A sum of squares for three coupled anharmonic coordinates

(a) A particle in three dimensions has H = −∇² + V with V = x⁴/2 + 4x²y² + 2x²z² + y⁴ + y²z² + 4z⁴ (ħ²/2m = 1). E₀ is its lowest energy. Enclose E₀ between a sum of squares and a Gaussian.
(b) As in (a), with V = x⁴/2 + 4x²y² + 2x²z² + y⁴ + 2y²z² + 4z⁴.

Bounds are rounded outwards (lower ones down, upper ones up). Gaps and percentages come from the rounded numbers as printed.

(a) For any real vector field W, H = ΣAᵢ†Aᵢ + U with Aᵢ = ∂ᵢ + Wᵢ and U = V + div W − |W|². So E₀ ≥ min U.

W = (x, y, z) has div W = 3 and |W|² = x² + y² + z², so
  U = x⁴/2 + 4x²y² + 2x²z² + y⁴ + y²z² + 4z⁴ − x² − y² − z² + 3
    = (1/2)(x² + y² + z² − 1)² + (1/2)(y² − z²)² + 3z⁴ + 3x²y² + x²z² + y²z² + 5/2
and E₀ ≥ 5/2 = 2.5.

W = (5x/4, 5y/4, 2z) has div W = 9/2 and |W|² = 25x²/16 + 25y²/16 + 4z², so
  U = x⁴/2 + 4x²y² + 2x²z² + y⁴ + y²z² + 4z⁴ − 25x²/16 − 25y²/16 − 4z² + 9/2
    = (1/2)(x² + y² + 2z² − 25/16)² + (1/2)(y² − z²)² + (3/2)(z² − 7/24)² + 3x²y² + 4841/1536
and E₀ ≥ 4841/1536 > 3.15.

Upper bound. Let ψ² be Gaussian with variances (α, β, δ) and mean 0, so that its kinetic energy is 1/(4α) + 1/(4β) + 1/(4δ). Here ⟨V⟩ = 3α²/2 + 4αβ + 2αδ + 3β² + βδ + 12δ². With α = 3/8, β = 1/4 and δ = 3/16, E₀ ≤ (2/3 + 1 + 4/3) + (27/128 + 3/8 + 9/64 + 3/16 + 3/64 + 27/64) = 561/128 < 4.39.

So 3.15 ≤ E₀ ≤ 4.39, a gap of 29% of the zero-point energy. Numerically (uncertified) E₀ ≈ 4.265. On the same scale the lower bounds 2.50 and 3.15 miss it by 41% and 26%, and the upper by 2.9%.

(b) W = (x, y, z) has div W = 3 and |W|² = x² + y² + z², so
  U = x⁴/2 + 4x²y² + 2x²z² + y⁴ + 2y²z² + 4z⁴ − x² − y² − z² + 3
    = (1/2)(x² + y² + z² − 1)² + (1/2)(y² − z²)² + 3z⁴ + 3x²y² + x²z² + 2y²z² + 5/2
and E₀ ≥ 5/2 = 2.5.

W = (6x/5, 7y/5, 9z/5) has div W = 22/5 and |W|² = 36x²/25 + 49y²/25 + 81z²/25, so
  U = x⁴/2 + 4x²y² + 2x²z² + y⁴ + 2y²z² + 4z⁴ − 36x²/25 − 49y²/25 − 81z²/25 + 22/5
    = (1/2)(x² + 4y²/3 + 2z² − 36/25)² + (1/9)(y² − 3z² − 9/50)² + (z² − 6/25)² + 8x²y²/3 + 1651/500
and E₀ ≥ 1651/500 > 3.30.

Upper bound. Here ⟨V⟩ = 3α²/2 + 4αβ + 2αδ + 3β² + 2βδ + 12δ². With α = 3/8, β = 1/4 and δ = 3/16, E₀ ≤ (2/3 + 1 + 4/3) + (27/128 + 3/8 + 9/64 + 3/16 + 3/32 + 27/64) = 567/128 < 4.43.

So 3.30 ≤ E₀ ≤ 4.43, a gap of 26% of the zero-point energy. Numerically (uncertified) E₀ ≈ 4.324. On the same scale the lower bounds 2.50 and 3.30 miss it by 42% and 24%, and the upper by 2.5%.